Local-energy lower bounds in the ³Pᵉ sector of charges −1, −1, +2 with masses 1, 1, 6

Particles 1, 2 and 3 have charges −1, −1, +2 and masses 1, 1, 6, and move in continuous space. The first two are identical, with spin ½. With ħ = 1,
H = p₁²/2 + p₂²/2 + p₃²/12 − 2/r₁ − 2/r₂ + 1/r₁₂,
where r₁ and r₂ are measured from particle 3 and p₃ = −p₁ − p₂.
The ³Pᵉ sector has L = 1, even parity and antisymmetry in the positions of 1 and 2. It has no s orbitals, so its continuum starts at E∞ = −3/7, the 2p energy of the pair (1, 3), whose reduced mass is 6/7. Bound the bottom E₁ of its spectrum from below without knowing any higher level, with gaps relative to the binding energy B = E∞ − E₁.

Bounds and the final range are rounded outwards (lower ends down, upper ends up). Gaps come from the printed numbers.

Barta's inequality. Every function of the sector with L_z = 1 is A times a function of r₁, r₂, r₁₂, with wⱼ = xⱼ + iyⱼ and A = w₁z₂ − z₁w₂. Take φ = N exp(−S) with N = A, which needn't be normalizable. Writing ψ = φf gives ⟨H⟩ = ∫ |φ|² Σᵢ|∇ᵢf|²/(2mᵢ) + ⟨Hφ/φ⟩, so E₁ is at least the infimum of the local energy Hφ/φ = V + Σᵢ(ΔᵢS − |∇ᵢS|² + 2∇ᵢS·∇ᵢN/N)/(2mᵢ), as the kinetic energy annihilates N. The poles of the potential V cancel if S's slope in each distance is exactly that pair's reduced mass times its attraction, divided by 1 plus the order of N's zero where that pair meets, here (6/7) × 2/2 and −0.5 × 1/2. That gives S₀ = (6/7)r₁ + (6/7)r₂ − 0.25r₁₂ and, with θᵢ the angle at particle i,
Hφ/φ = −103/112 + (3/14) cos θ₁ + (3/14) cos θ₂ − (6/49) cos θ₃.
This is least on a straight line, since a stationary triangle would need all three cosines' coefficients to share a strict sign. With particle 1, 2 or 3 in the middle it is −817/784, −817/784 or −289/784, so E₁ ≥ −817/784. Dropping the repulsion and p₃² gives −1, which is better. From above, 154 Hylleraas terms give E₁ ≤ −0.605551, which sets the scale B ≈ 0.1770.

Cubic corrections. Take S = S₀ + P/(ℓ² + r₁² + r₂²) with ℓ = 5, where the cubic P leaves those slopes unchanged wherever two particles meet. Hφ/φ is concave in P, so the best P solves a convex problem. Its terms were dropped one at a time, always the one least missed on a sample of triangles. The table admits them in the reverse order, and gives the best bound so far:
term added | E₁ ≥ | gap/B
r₁₂² | −817/784 | 2.5
(r₁ + r₂)(r₁r₂ − r₁₂²) | −0.903 | 1.7
(r₁³ + r₂³) | −0.768 | 0.92
r₁₂³ | −0.768 | 0.92
[r₁r₂(r₁ + r₂ − r₁₂) + r₁₂(r₁² + r₂²)/2] | −0.7007 | 0.54
(r₁² + r₂²) | −0.6813 | 0.43
With all the terms, ℓ = 2 gives −0.6972, ℓ = 10 gives −0.7048 and ℓ = 30 gives −0.835.

Certificates. Clearing denominators turns Hφ/φ − E into a polynomial of degree 11, and its Bernstein coefficients are checked to be nonnegative on boxes of size and shape that cover all triangles, however large. With P's coefficients rounded, which can cost a little,
P = 0.94r₁₂² − 0.13(r₁ + r₂)(r₁r₂ − r₁₂²) proves E₁ ≥ −0.91;
P = 0.95r₁₂² − 0.2(r₁³ + r₂³) − 0.065(r₁ + r₂)(r₁r₂ − r₁₂²) proves E₁ ≥ −0.77;
P = 0.78(r₁² + r₂²) + 0.61r₁₂² − 0.38(r₁³ + r₂³) − 0.13r₁₂³ − 0.23(r₁ + r₂)(r₁r₂ − r₁₂²) + 0.26[r₁r₂(r₁ + r₂ − r₁₂) + r₁₂(r₁² + r₂²)/2] proves E₁ ≥ −0.6844. On a few triangles, the local energy of S₀ compares as follows with that for the last P, whose three parts use the unrounded slopes:
r₁, r₂, r₁₂ | Hφ/φ for S₀ | S's three slopes | V | terms linear in S | quadratic term | Hφ/φ
2, 4, 4 | −0.709 | 0.852, 0.671, −0.0233 | −1.2500 | 1.3105 | −0.6920 | −0.6315
2, 4, 6 | −0.369 | 0.889, 0.713, −0.0198 | −1.333 | 1.382 | −0.621 | −0.572
2, 10, 8 | −1.042 | 0.883, 0.443, 0.0390 | −1.075 | 1.150 | −0.618 | −0.543
2, 10, 12 | −0.369 | 0.926, 0.476, 0.00612 | −1.117 | 1.193 | −0.567 | −0.491
4, 20, 20 | −0.700 | 0.913, 0.427, 0.0277 | −0.550 | 0.585 | −0.614 | −0.579
12, 16, 20 | −0.620 | 0.717, 0.517, 0.0514 | −0.2417 | 0.1953 | −0.5018 | −0.5482

What holds the cubic bound down at ℓ = 5. The dual optimum (uncertified) is a distribution over the triangles where Hφ/φ is least, here with r₁ ≤ r₂. Each row merges nearby triangles and shows the heaviest:
weight | r₁, r₂, r₁₂
65% | 3.74, 3.74, 6.18
19% | 1.30, 2.12, 0.82 (flat)
14% | infinitely large, as ≈ 0 : 1.00 : 1.00 (flat)
1% | ≈ 0, 3.26, 3.26 (flat)
1% | infinitely large, as 1.00 : 1.00 : ≈ 0 (flat)
< 1% | all others

Higher degrees. Take S = S₀ + P/(ℓ² + r₁² + r₂²)ⁿ, with P of degree 2n + 1 and ℓ from a coarse scan:
n | coefficients | ℓ | E₁ ≥ | gap/B | seconds
1 | 6 | 5 | −0.6813 | 0.43 | 0.4
2 | 23 | 4 | −0.616 | 0.059 | 2
3 | 55 | 4 | −0.60707 | 0.0086 | 7
4 | 106 | 4 | −0.605787 | 0.0013 | 40
So −0.605787 ≤ E₁ ≤ −0.605551. The binding energy lies between 0.176979 and 0.177216.